Density-matrix conditions for a seven-site cluster with 11 bonds in the attractive Hubbard model

The seven sites have one orbital each, and the 11 bonds are 1–2–3–4–5, 1–3, 1–5, 1–6, 1–7, 2–7, 3–6 and 3–7. The Hamiltonian is H = −t Σ hᵢⱼ + U Σ nᵢ↑nᵢ↓, where hᵢⱼ = Σσ (c†ᵢσ cⱼσ + h.c.) hops along a bond. Here t = −1 and U = −6, so energies are in units of |t|.

We bound E₀, the lowest energy of this finite lattice model with six electrons and any spin, by minimizing ⟨H⟩ under conditions that every two-electron density matrix obeys. The dual solutions are verified in interval arithmetic.

Bounds are rounded outwards (lower ones down, upper ones up). Gaps, gains and their percentages come from the printed numbers.

The one-electron levels are −2, −1.843, −1, 0, 0.307, 1 and 3.537, so six free electrons close a shell below a gap of 1.000. The best determinant found gives E₀ ≤ −20.780 and a Lanczos vector of spin 0 over 1225 determinants gives E₀ ≤ −21.862, a correlation energy of 1.082.

Averaged over spin rotations and the four permutations of the sites that preserve H, the one- and two-electron density matrices have 245 distinct entries, which fix ⟨H⟩ and are tied by ⟨Σnᵢ⟩ = 6 and ⟨c†c(Σnᵢ − 6)⟩ = 0. Condition D asks for ⟨A†A⟩ ≥ 0 for every combination A of products cc, which gives blocks of 28 singlet and 21 triplet pairs. Alone, it lets all 15 electron pairs take the ground state of two electrons with the one-body terms divided by 5. That energy is at least −6.0917 for a singlet and −0.7687 for a triplet, so E₀ ≥ 15×(−6.0917) = −91.3755. This puts 2.40 electrons in one orbital.

Q does the same for c†c†, and G for c†c less a constant, with 49 charge and 49 spin operators. T1 and T2 ask for ⟨A†A + AA†⟩ ≥ 0 with A made of ccc or of c†cc, in which three-electron terms cancel; T2 has 343 spin-½ and 147 spin-3/2 operators. Symmetry splits the blocks further.

conditions | largest block | seconds | E₀ ≥ | gap/correlation energy
DQ | 14 | 0.09 | −91.098 | 6399%
DG | 21 | 0.2 | −22.214 | 33%
DQG | 21 | 0.2 | −22.194 | 31%
DQG + T1 | 40 | 0.4 | −22.109 | 23%
DQG + T2 terms within a bond | 31 | 0.2 | −22.150 | 27%
DQG + T2 terms on any two sites | 55 | 0.4 | −22.006 | 13%
DQG + T1 + T2 | 124 | 2.2 | −21.907 | 4.2%

The optima found violate the missing conditions by these lowest eigenvalues, for A with a unit vector of coefficients over distinct products of spin orbitals.

optimum | Q (singlet, triplet) | G (charge, spin) | T1 (spin ½, 3/2) | T2 (spin ½, 3/2)
D | −1.2, −1.2 | −4.4, −4.8 | −1.5, −1.5 | −4.8, −4.8
DQ | imposed | −2.0, −2.0 | −0.50, −0.50 | −2.0, −2.0
DG | −0.071, ≥ 0 | imposed | −0.12, −0.025 | −0.15, −0.087
DQG | imposed | imposed | −0.070, −0.031 | −0.10, −0.065
DQG + T1 | imposed | imposed | imposed | −0.036, −0.025

A most violated T2 operator at the DQG optimum has 3%, 51% and 46% of its weight on one, two and three sites. Of the 0.287 that T1 and T2 gain together, T1 alone brings 30% and T2 within bonds 15%. Taking one block out of DQG lowers its unrounded bound by 68.530 for G's spin block, 0.122 for D's singlets, 0.040 for G's charge block, 0.020 for Q's singlets and 0.004 for D's triplets, and by under 0.001 for Q's triplets. Some of the uncertified optimal moments compare with the symmetry-averaged trial state's as follows.

moment | DQ | DQG | all five | trial state
⟨n₁⟩ | 0.834 | 1.273 | 1.302 | 1.338
⟨n₂⟩ | 0.902 | 1.153 | 1.195 | 1.231
⟨n₄⟩ | 0.833 | 0.370 | 0.331 | 0.279
⟨n₆⟩ | 0.862 | 0.409 | 0.346 | 0.304
⟨n₁↑n₁↓⟩ | 2.058 | 0.549 | 0.551 | 0.566
⟨n₂↑n₂↓⟩ | 2.237 | 0.503 | 0.517 | 0.531
⟨n₄↑n₄↓⟩ | 2.072 | 0.142 | 0.121 | 0.098
⟨n₆↑n₆↓⟩ | 2.144 | 0.159 | 0.124 | 0.105
⟨h₁₂⟩ | −0.162 | −0.608 | −0.611 | −0.621
⟨h₁₃⟩ | −0.169 | −0.462 | −0.465 | −0.473
⟨h₁₅⟩ | −0.161 | −0.773 | −0.769 | −0.766
⟨h₁₆⟩ | −0.161 | −0.622 | −0.595 | −0.585
⟨h₂₇⟩ | −0.196 | −0.861 | −0.923 | −0.963
⟨S₁·S₂⟩ | −0.008 | −0.026 | −0.029 | −0.031
⟨S₁·S₃⟩ | −0.009 | −0.016 | −0.020 | −0.022
⟨S₁·S₅⟩ | −0.007 | −0.033 | −0.037 | −0.038
⟨S₁·S₆⟩ | −0.008 | −0.025 | −0.027 | −0.027
natural occupation 2 | 1.000 | 1.748 | 1.742 | 1.764
natural occupation 3 | 1.000 | 1.583 | 1.656 | 1.712
natural occupation 4 | 0.847 | 0.312 | 0.336 | 0.334
natural occupation 5 | 0.841 | 0.307 | 0.276 | 0.215

As U varies, the first three rungs give these lower bounds.

U | best determinant | trial spin | E₀ ≤ | DQ | DG | DQG | last gap/correlation energy
−4 | −16.382 | 0 | −17.117 | −61.392 | −17.335 | −17.313 | 27%
1 | −8.277 | 0 | −8.371 | −8.577 | −8.395 | −8.385 | 15%
2 | −6.894 | 0 | −7.281 | −7.876 | −7.414 | −7.361 | 21%
4 | −4.862 | 0 | −5.727 | −7.184 | −6.359 | −6.253 | 61%
8 | −3.981 | 0 | −4.495 | −6.695 | −5.620 | −5.485 | 193%
16 | −3.646 | 0 | −3.905 | −6.395 | −5.220 | −5.042 | 439%